A one-dimensional atom A₂BC with contact forces

The real line holds two bosons A of mass 3 and charge −1, one particle B of mass 1 and charge 1 and a fixed centre C of charge 1. H = Σpᵢ²/2mᵢ + Σgᵢⱼδ(xᵢ − xⱼ) over six pairs (ħ = 1), with the charges' products g(AA) = 1, g(AB) = −1, g(AC) = −1 and g(BC) = 1. Is A₂BC stable, and where is the bottom E of its spectrum?

Decimal bounds, including those on the margin of stability, are rounded outwards (lower ones down, upper ones up). Percentages come from the printed bounds.

A pair of reduced mass μ has the cusp exp(−κ|x|), with κ = −μg: κ(AA) = −1 × 3/2 = −3/2, κ(AB) = 1 × 3/4 = 3/4, κ(AC) = 1 × 3 = 3 and κ(BC) = −1 × 1 = −1. So AB is bound at −½ × 3/4 × 1 = −3/8 and AC is bound at −½ × 3 × 1 = −3/2.

Share each particle's kinetic energy equally among its attractive pairs (two for A, two for B), which then have reduced masses μ(AB) = 3/2 and μ(AC) = 6. Dropping the AA and BC repulsion leaves E ≥ −Σμg²/2 = −15/2 = −7.5000.

Barta: E is at least the least Hψ/ψ of any positive ψ. The product ψ of the six cusps cancels every δ, and decays in each gap at the rate a = Σκ of the pairs spanning it. With vᵢ = −∂ᵢ ln ψ/mᵢ, the six orderings up to reflection have
ordering | a | v | Hψ/ψ = −Σ½mv² | probability
AABC | 9/4, 15/2, 5 | −3/4, −7/4, 5/2, 0 | −27/32 − 147/32 − 25/8 = −137/16 | 3/352
AACB | 9/4, 15/2, 1/2 | −3/4, −7/4, 0, 1/2 | −27/32 − 147/32 − 1/8 = −89/16 | 15/176
ABAC | 9/4, 5/4, 5 | −3/4, 1, −5/4, 0 | −27/32 − 1/2 − 75/32 = −59/16 | 9/176
ABCA | 9/4, 5/4, 9/4 | −3/4, 1, 0, 3/4 | −27/32 − 1/2 − 27/32 = −35/16 | 5/44
ACAB | 9/4, 5/4, 1/2 | −3/4, 0, 1/4, 1/2 | −27/32 − 3/32 − 1/8 = −17/16 | 45/88
BAAC | 1/2, 5/4, 5 | −1/2, −1/4, −5/4, 0 | −1/8 − 3/32 − 75/32 = −41/16 | 81/352
The least value, in AABC, proves E ≥ −137/16 = −8.5625. The probabilities go as 1/Πa, and averaging gives E ≤ −271/128 ≤ −2.1171.

The v need not be a gradient. Squaring ∂ᵢ + mᵢvᵢ proves E ≥ −max Σ½mv² whenever the separation speeds of two neighbours, before and after their exchange, add up to at least −2g: −2 for AA, 2 for AB, 2 for AC and −2 for BC. The centre C keeps v = 0. The optimum rounds to this, with v reversed and negated in mirror images.
ordering | v | Σ½mv²
AABC | 0, −0.67, 2, 0 | 2.67335
AACB | −0.3, −1.3, 0, 0 | 2.67
ABAC | −0.91, −0.29, −0.96, 0 | 2.6666
ABCA | −0.61, 1, 0, 1.04 | 2.68055
ACAB | −0.95, 0, 0.7, 1.09 | 2.6828
BAAC | −1.43, −0.05, −1.05, 0 | 2.67995
In ACAB, for instance, AC has 0.95 + 1.05 = 2 with CAAB, CA has 0.7 + 1.3 = 2 with AACB and AB has 0.39 + 1.61 = 2 with ACBA. Hence E ≥ −2.6828.

For an upper bound, let the rate in a gap depend freely on the two groups that it separates: a = 2.5 for A–ABC, 0.86 for B–A₂C, 5 for C–A₂B, 6.6 for A₂–BC and 2 for AB–AC.
ordering | probability | v | Σ½mv² | contacts Σga
AABC | 0.0220 | −5/6, −41/30, 1.6, 0 | 5.123 | 2.5 − 6.6 + 5 = 0.9
AACB | 0.1278 | −5/6, −41/30, 0, 0.86 | 4.213 | 2.5 − 6.6 + 0.86 = −3.24
ABAC | 0.0725 | −5/6, 0.5, −1, 0 | 2.667 | −2.5 − 2 − 5 = −9.5
ABCA | 0.1451 | −5/6, 0.5, 0, 5/6 | 2.208 | −2.5 + 2 − 2.5 = −3
ACAB | 0.4217 | −5/6, 0, 0.38, 0.86 | 1.628 | −2.5 − 2 − 0.86 = −5.36
BAAC | 0.2109 | −0.86, −0.38, −1, 0 | 2.086 | −0.86 + 2 − 5 = −3.86
The unrounded entries give E ≤ −2.3016, and sums of 3, 8 and 24 such functions, with identical particles told apart and then symmetrized, give −2.3282, −2.3763 and −2.3919 (1.3 s).

Against E ≤ −2.3919, relative gaps are 214% for shared kinetic energy, 258% for Barta and 12% for the unrounded v, whose bound is −2.6771 (20 ms). Dropping the AA repulsion lowers that to −3.619. Dropping the BC repulsion lowers that to −3.256. Uncertified, the optimum's multipliers (and the trial state) give probability 0.274 (0.394) to ACAB, 0.165 (0.185) to BAAC and 0.182 (0.165) to AACB, the trial state's three likeliest orderings, while ⟨δ⟩ is 0.42 (0.71) for AA, 0.79 (0.69) for AB, 2.16 (2.29) for AC and 0.14 (0.47) for BC.

The same bound on the fragments gives thresholds of at least −2.0834 for B + A₂C, −15/8 for AB + AC, at least −1.6765 for A + ABC, at least −0.8188 for C + A₂B and 0 for A₂ + BC. So A₂BC is stable, by at least 0.3085, or about 13% of |E|.